An exciton in a polarizable monolayer in a magnetic field

The Rytova–Keldysh attraction with screening length r₀ = 5 is v = ∫₀^∞ e^(−t) dt/√(r² + 25t²). In excitonic units the relative motion in the continuum plane has H = −½∇² + V, with V = −v + 0.005r² for equal masses and zero pseudomomentum in a field B = 0.2. Enclose E, the second level with angular momentum m = 2.

Bounds are rounded outwards (lower ones down, upper ones up), and coefficients so as to lower each tangent and raise the parabola. Gaps and percentages come from the printed numbers.

On radial functions, with measure r dr, H = −½(d²/dr² + (1/r)d/dr) + 2/r² + V. Near 0, v ≈ 0.2 ln(5.615/r) + 0.04r, and far out v ≈ 1/r − 25/r³. Since V ≥ −1/r, the Coulomb level with one node, n = 7/2, gives E ≥ −1²/(2·3.5²) = −2/49. V is convex in 1/r, so it lies above its tangent at r = 5.5, 0.4159 − 2.231/r. Hence E ≥ 0.4159 − 2.231²/(2·3.5²) ≥ 0.2127. V is concave in r², so it lies below the parabola −0.1681 + 0.006039r² that touches at r = 6.7. Its frequency is ω = √0.012078, so E ≤ −0.1681 + 5ω ≤ 0.3814.

Some values, each from the unrounded v:
r | r·v | V | tangent | parabola
0.2 | 0.135 | −0.674 | −10.7 | −0.168
0.6 | 0.281 | −0.467 | −3.30 | −0.166
2 | 0.538 | −0.249 | −0.700 | −0.144
3 | 0.637 | −0.167 | −0.328 | −0.114
5 | 0.755 | −0.0259 | −0.0303 | −0.0171
6 | 0.793 | 0.0479 | 0.0441 | 0.0493
9 | 0.865 | 0.309 | 0.168 | 0.321
20 | 0.955 | 1.95 | 0.304 | 2.25
30 | 0.977 | 4.47 | 0.342 | 5.27

Temple's E ≥ ⟨H⟩ − variance/(ρ − ⟨H⟩) needs a floor ρ under all but two levels of m = 2. The tangent at r = 6.4, with n = 9/2, gives 0.5841 − 3.233²/(2·4.5²) ≥ 0.326, which is below E. Counting nodes in a staircase below V gives ρ = 0.559.

Lehmann's and Ritz's bounds from r² (1 + αr)exp(−αr), with a geometric sequence of α chosen afresh in each row. The moments (uncertified) are Ritz's, and the variance is that of the mixture with the highest Temple bound. Gaps are relative to the last ⟨v⟩.
functions | first α | ratio | ⟨r⟩ | ⟨v⟩ | variance | lower | upper | gap/⟨v⟩ | seconds, given the α
2 | 0.63 | 1.3 | 7.39 | 0.134 | 0.025 | 0.23 | 0.42 | 1.3 | 0.01
3 | 0.75 | 1.3 | 6.61 | 0.143 | 0.0089 | 0.327 | 0.376 | 0.34 | 0.01
4 | 0.9 | 1.2 | 6.36 | 0.145 | 0.0034 | 0.347 | 0.364 | 0.12 | 0.02
6 | 0.7 | 1.2 | 6.30 | 0.145 | 0.0012 | 0.3552 | 0.3596 | 0.030 | 0.02
9 | 0.5 | 1.2 | 6.24 | 0.145 | 1.2e-4 | 0.35760 | 0.35809 | 0.0034 | 0.03
13 | 0.7 | 1.2 | 6.24 | 0.145 | 3.2e-5 | 0.357937 | 0.358031 | 6.5e-4 | 0.04
18 | 0.3 | 1.2 | 6.24 | 0.145 | 4.1e-6 | 0.358008 | 0.358023 | 1.0e-4 | 0.05

So 0.358008 ≤ E ≤ 0.358023. Half of the variance comes from r < 12 with two functions, and from r < 11 with 18. Relative to ⟨v⟩, the earlier lower bounds fall short of the best upper one by 275% (Coulomb) and 100% (tangent).

Varying r₀:
r₀ | tangent | parabola | lower | upper
1.75 | 0.1822 | 0.3609 | 0.31957 | 0.31963
3.5 | 0.1998 | 0.3725 | 0.34310 | 0.34319
5 | 0.2127 | 0.3814 | 0.35800 | 0.35803
7 | 0.2258 | 0.3916 | 0.37296 | 0.37308
14 | 0.2549 | 0.4154 | 0.40449 | 0.40468